An undecomino in the magnetic field B = 1.5

■ ■ ■ ·
■ ■ ■ ■
■ ■ ■ ■

These unit squares have the origin at the picture's lower left corner. Bound the lowest eigenvalue λ₁ of the continuum (−i∇ − A)², with curl A = B and hard walls.

Bounds, including that on |A|, are rounded outwards (lower ones down, upper ones up). Percentages come from the printed bounds.

The flux is 1.5×11/2π = 2.63 quanta. Take A = B(−0.6y + 0.9, 0.4x − 0.8).

hull corner | A/B | squared
(0, 0) | (0.9, −0.8) | 1.45
(4, 0) | (0.9, 0.8) | 1.45
(4, 2) | (−0.3, 0.8) | 0.73
(3, 3) | (−0.9, 0.4) | 0.97
(0, 3) | (−0.9, −0.8) | 1.45

So |A| ≤ 1.21B, and by the triangle inequality no √λₙ moves faster than 1.21 per unit of B. If the bound so carried for level n exceeds Ritz value n − 1, Lehmann–Goerisch restores tight lower bounds below n. Each step thus spends at least one level. At B = 0, where Lehmann–Goerisch starts the chain from Liu's bound on a higher level, 1.9483 ≤ λ₁ ≤ 1.9485. Each row carries one bound to the next field, checks it against the Ritz value below it, and encloses λ₁ there.

at the old B | new B | carried bound | Ritz | λ₁
λ₁₆ ≥ 24.19 | 0.22 | (√24.19 − 0.2662)² ≥ 21.64 | λ₁₅ ≤ 21.51 | 1.956 to 1.957
λ₁₅ ≥ 21.40 | 0.25 | (√21.40 − 0.0363)² ≥ 21.06 | λ₁₄ ≤ 20.91 | 1.958 to 1.959
λ₁₄ ≥ 20.79 | 0.39 | (√20.79 − 0.1694)² ≥ 19.27 | λ₁₃ ≤ 19.20 | 1.972 to 1.973
λ₁₃ ≥ 19.12 | 0.42 | (√19.12 − 0.0363)² ≥ 18.80 | λ₁₂ ≤ 18.65 | 1.976 to 1.977
λ₁₂ ≥ 18.57 | 0.52 | (√18.57 − 0.121)² ≥ 17.54 | λ₁₁ ≤ 17.47 | 1.991 to 1.992
λ₁₁ ≥ 17.39 | 0.7 | (√17.39 − 0.2178)² ≥ 15.62 | λ₁₀ ≤ 15.48 | 2.027 to 2.028
λ₁₀ ≥ 15.43 | 0.86 | (√15.43 − 0.1936)² ≥ 13.94 | λ₉ ≤ 13.90 | 2.066 to 2.067
λ₉ ≥ 13.86 | 1.04 | (√13.86 − 0.2178)² ≥ 12.28 | λ₈ ≤ 12.24 | 2.120 to 2.121
λ₈ ≥ 12.21 | 1.09 | (√12.21 − 0.0605)² ≥ 11.79 | λ₇ ≤ 11.67 | 2.137 to 2.138
λ₇ ≥ 11.65 | 1.22 | (√11.65 − 0.1573)² ≥ 10.60 | λ₆ ≤ 10.56 | 2.184 to 2.185
λ₆ ≥ 10.44 | 1.5 | (√10.44 − 0.3388)² ≥ 8.365 | λ₅ ≤ 8.139 | 2.30201 to 2.30210

After 11 steps with 806 quintic functions (1.4 s), 2.30201 ≤ λ₁ ≤ 2.30210, a width of 0.025% of the magnetic shift, which is about 2.30210 − 1.9483 = 0.3538. Also 3.776 ≤ λ₂ ≤ 3.777 and 5.634 ≤ λ₃ ≤ 5.635. The Landau bound λ₁ ≥ B reaches 65% of λ₁, and the diamagnetic bound, which is the field-free 1.9483, reaches 85%. Uncertified, the field-free state has the position covariance C ≈ [0.430, −0.049; −0.049, 0.289], so its shift B² det C/tr C ≈ 0.381 in the best linear gauge is 1.08 times the true one.